The dipole moment μ_y of 1-methylimidazole from energy bounds alone

1-Methylimidazole, C₄H₆N₂, has the SMILES Cn1ccnc1, whose order numbers its heavy atoms. Its heavy atoms are held planar, with these (x, y, z) in Å and their images under x → −x: C1 (0, 0.21, 1.68), N2 (0, 0.10, 0.23), C3 (0, −1.06, −0.52), C4 (0, −0.66, −1.83), N5 (0, 0.72, −1.92), C6 (0, 1.14, −0.67), H on C1 (−0.89, 0.74, 2.03), H on C1 (0, −0.79, 2.11). The other hydrogens lie on the outer bisectors, with C–H = 1.09 Å. π means odd in x. Ĥ is the Coulomb Hamiltonian of 8 π electrons (36 more are frozen) in 7 orbitals: π₁² π₂² π₃² π₄² of Hartree–Fock (RHF) in cc-pVDZ, and the 3 virtual π combinations closest to the STO-3G space. Its rounded integrals define a finite-basis problem, not the continuum one. Energies are in mEh, with totals counted from E(RHF) = −263.864 Eh. The Fock levels are π₁ −644 (33% on C1), π₂ −545 (20% on H), π₃ −376 (40% on N5), π₄ −311 (36% on C3), π₅ 276 (39% on C6), π₆ 348 (42% on C4) and π₇ 622 (50% on H). Percentages are uncertified weights of orbitals on atoms (all H together) and, below, of vectors in excitations i → a of the RHF determinant (only the largest are listed).

ψ is the lowest of 490 ¹A′ states (in Cs), and A is the dipole moment μ_y, Σqy over all charges q, about the centre of nuclear charge (in D). Operators are projected on these states. Enclose ⟨A⟩ in ψ from the concavity of the lowest energy of Ĥ + λA, using a sharp floor under the second level and these trial states, found anew at each λ in fixed orbitals: configuration interaction truncated by excitation rank. Bounds are rounded outwards. Widths are taken from the printed bounds; other table entries, intermediate steps and diagnostics use unrounded values.

As exceptions, the worked example's bounds on ⟨A⟩, its δ, each λ* and ratios quoted in the text come from the printed numbers. The Ritz bound U is rounded up, and Temple's L down.

Shell by shell, RHF gives 2.336 (frozen electrons) − 2×1.100 (π₁) − 2×1.072 (π₂) − 2×1.114 (π₃) + 2×1.689 (π₄) ≈ −0.86. A's spectrum lies between A₋ = −22.1 and A₊ = 19.4. With ψ as a trial state, the lowest ¹A′ level of Ĥ + λ(A + 0.9) obeys E₀(λ) ≤ E₀(0) + λ(⟨A⟩ + 0.9). So ⟨A⟩ is enclosed by a Ritz bound U ≥ E₀(0) and Temple's L = E − σ²/(β − E) ≤ E₀(±λ), where E and σ are a trial state's mean energy and spread. β is the second level (at λ = 0, 28% π₃ → π₅) rounded down, and is proved by an untimed Cholesky factorization after lifting the lowest state. λ is in mEh per D.

CISDT (255 functions) has U = −57.1. At λ = 20, L = −75.26 − 55.570²/(204 + 75.26) ≈ −86.4, so ⟨A⟩ ≥ −0.9 + (−86.4 + 57.1)/20 ≈ −2.4. At λ = −20, L = −74.83 − 55.899²/(238 + 74.83) ≈ −84.9, so ⟨A⟩ ≤ −0.9 + (−57.1 + 84.9)/20 ≈ 0.5.
λ | E | σ | β | L | ⟨A⟩
−100 | −575.9 | 53.8 | −290 | −586.1 | ≤ 4.4
−50 | −175.9 | 43.2 | 101 | −182.7 | ≤ 1.7
−20 | −74.8 | 55.9 | 238 | −84.9 | ≤ 0.5
−10 | −61.6 | 58.7 | 262 | −72.3 | ≤ 0.7
−5 | −58.3 | 59.5 | 266 | −69.3 | ≤ 1.6
0 | −57.2 | 59.7 | 263 | −68.4 | –
5 | −58.3 | 59.5 | 254 | −69.7 | ≥ −3.5
10 | −61.5 | 58.8 | 240 | −73.1 | ≥ −2.5
20 | −75.3 | 55.6 | 204 | −86.4 | ≥ −2.4
50 | −188.7 | 37.4 | 60 | −194.4 | ≥ −3.7
100 | −663.4 | 52.9 | −366 | −672.9 | ≥ −7.1

Summed over excited states, the uncertified curvature −E₀″(0) is χ = 2×0.659²/322 (28% π₃ → π₅) + 2×1.92²/379 (54% π₄ → π₅) + 2×3.38²/470 (64% π₃ → π₆) + 2×1.04²/942 (16% π₁ → π₇) + … ≈ 0.0857. If the uncertainty δ = U − L(0) = 11.3 and χ stayed constant, ±λ would give a width of 2δ/λ + χλ, which is least, 2.8, at λ* = √(22.6/0.0857) ≈ 16. Of the actual 2.9, rounding aside, about 62% comes from curvature, 32% from the errors of L and the rest from the error of U.

For each trial space, trying round λ in a range set by λ*, the excitation gap and A's spread, and with the width in units of 0.0382, the distance from RHF's −0.8576 to the uncertified true −0.8958:
trial | dimension | ms each | δ | λ* | best λ tried | lower | upper | width
RHF | 1 | <0.1 | 220 | 72 | ±20 | −19 | 14 | 860
CISD | 91 | 0.9 | 12 | 17 | 10, −20 | −2.8 | 0.8 | 94
CISDT | 255 | 4 | 11 | 16 | ±20 | −2.4 | 0.5 | 76
CISDTQ | 420 | 14 | 0.15 | 1.9 | ±2 | −1.06 | −0.73 | 8.6
CISDTQ5 | 480 | 16 | 0.11 | 1.6 | ±2 | −1.04 | −0.75 | 7.6

From CISDT to CISDTQ5, δ shrinks 100-fold and the width 10-fold. Every interval contains the RHF value, −0.858, so the direction of the correlation shift is not decided. ⟨A⟩ is negative, as CISDTQ is the first to prove. Of the uncertified shift, −0.0382, changes of occupation (chiefly π₂ −0.022, π₃ −0.035, π₄ −0.059, π₅ +0.063 and π₆ +0.054) supply −0.0450. The other 0.0068 is off-diagonal, A_pq times the density matrix, with its largest terms from π₄–π₅ (2×2.63×(−0.00416) ≈ −0.022), π₂–π₃ (2×0.662×0.0127 ≈ 0.017) and π₃–π₅ (2×0.740×(−0.0101) ≈ −0.015).

Varying C1–N2 (moving its two sides rigidly), with new orbitals, CISDTQ5 gives:
C1–N2 | RHF value | β − U | δ | λ | lower | upper
1.30 Å | −0.926 | 317 | 0.11 | ±2 | −1.11 | −0.82
1.45 Å | −0.858 | 322 | 0.11 | ±2 | −1.04 | −0.75
1.60 Å | −0.804 | 325 | 0.11 | ±2 | −0.99 | −0.70
1.70 Å | −0.77 | 326 | 0.11 | ±2 | −0.96 | −0.66